A ring of 23 squares around 1/3 of a flux quantum

· · · · · A
B C D E F G
H ○ ○ I J K
L ○ M N O ·
P Q R S T ·
U V W · · ·

A flux f = 1/3 threads the hole ○, and the lettered unit squares are field-free, with Neumann walls. Bound the lowest eigenvalue λ₁ of the continuum magnetic Laplacian.

Bounds, including those on the difference between two levels, are rounded outwards (lower ones down, upper ones up). Gaps and that difference come from the printed bounds.

For an upper bound, let ψ have constant modulus, and let its phase change only across the strips from the hole to the outside: C, D, H and L of length 1; QV of length 2; IJK, MNO and MRW of length 3. They cross at right angles in M, and add like resistors, to Σ1/length = 11/2, so λ₁ ≤ (2π/3)²/(23×11/2) ≤ 0.0347.

From below, split ψ into its means on the squares and a remainder, which costs at least π². That gives 1/λ₁ ≤ 1/a + 1/π², where a is the lowest level of the squares' graph Laplacian, with the phase 2π/3 on PQ and UV. Less 0.0182, that matrix has these Gaussian pivots:

square | neighbours | diagonal | pivot
A | G | 0.9818 | 0.982
B | C H | 1.9818 | 1.982
C | B D | 1.9818 | 1.477
D | C E | 1.9818 | 1.305
E | D F I | 2.9818 | 2.215
F | E G J | 2.9818 | 2.530
G | A F K | 2.9818 | 1.568
H | B L | 1.9818 | 1.178
I | E J N | 2.9818 | 2.412
J | F I K O | 3.9818 | 2.856
K | G J | 1.9818 | 0.734
L | H P | 1.9818 | 1.113
M | N R | 1.9818 | 1.982
N | I M O S | 3.9818 | 2.853
O | J N T | 2.9818 | 1.683
P | L Q U | 2.9818 | 2.071
Q | P R V | 2.9818 | 2.499
R | M Q S W | 3.9818 | 2.959
S | N R T | 2.9818 | 1.973
T | O S | 1.9818 | 0.461
U | P V | 1.9818 | 1.380
V | Q U W | 2.9818 | 1.380
W | R V | 1.9818 | 0.0013

All 23 are positive, so a > 0.0182 and λ₁ ≥ 0.0181. On Crouzeix–Raviart triangles of diameter h:

h | edges | Liu's bound | linear Ritz | gap/Ritz | time
1 | 154 | 0.0196 | 0.0233 | 16% | 20 ms
1/2 | 584 | 0.0205 | 0.0220 | 6.8% | 40 ms
1/4 | 2272 | 0.02093 | 0.02152 | 2.7% | 80 ms
1/8 | 8960 | 0.02110 | 0.02133 | 1.1% | 0.4 s

Given Liu's bound on a higher level, Lehmann–Goerisch with quartic elements encloses two.

f | graph bound | given | λ₁ | λ₂ | strips' bound
1/10 | 0.00179 | λ₃ ≥ 0.285 | 0.002114 to 0.002115 | 0.1738 to 0.1739 | 2π²/6325 ≤ 0.00313
1/5 | 0.00706 | λ₃ ≥ 0.303 | 0.008260 to 0.008262 | 0.1514 to 0.1515 | 8π²/6325 ≤ 0.0125
3/10 | 0.0150 | λ₃ ≥ 0.321 | 0.01766 to 0.01767 | 0.1269 to 0.1270 | 18π²/6325 ≤ 0.0281
1/3 | 0.0181 | λ₃ ≥ 0.325 | 0.02121 to 0.02122 | 0.1194 to 0.1195 | 8π²/2277 ≤ 0.0347
2/5 | 0.0241 | λ₃ ≥ 0.332 | 0.02805 to 0.02806 | 0.1065 to 0.1066 | 32π²/6325 ≤ 0.0500
9/20 | 0.0275 | λ₃ ≥ 0.336 | 0.03191 to 0.03192 | 0.1001 to 0.1002 | 81π²/12650 ≤ 0.0632
1/2 | 0.0289 | λ₃ ≥ 0.337 | 0.03340 to 0.03341 | 0.09775 to 0.09777 | 2π²/253 ≤ 0.0781

At f = 1/2 they avoid crossing by 0.0643 to 0.0644, and the lower quartic state has these probabilities, in percent and uncertified:

  ·   ·   ·   ·   · 6.8
0.1 0.7 2.4 4.5 5.8 6.5
0.2   ○   ○ 5.3 6.0 6.4
1.2   ○ 5.5 5.8 6.1   ·
2.9 4.0 5.1 5.8 6.2   ·
3.7 4.2 4.8   ·   ·   ·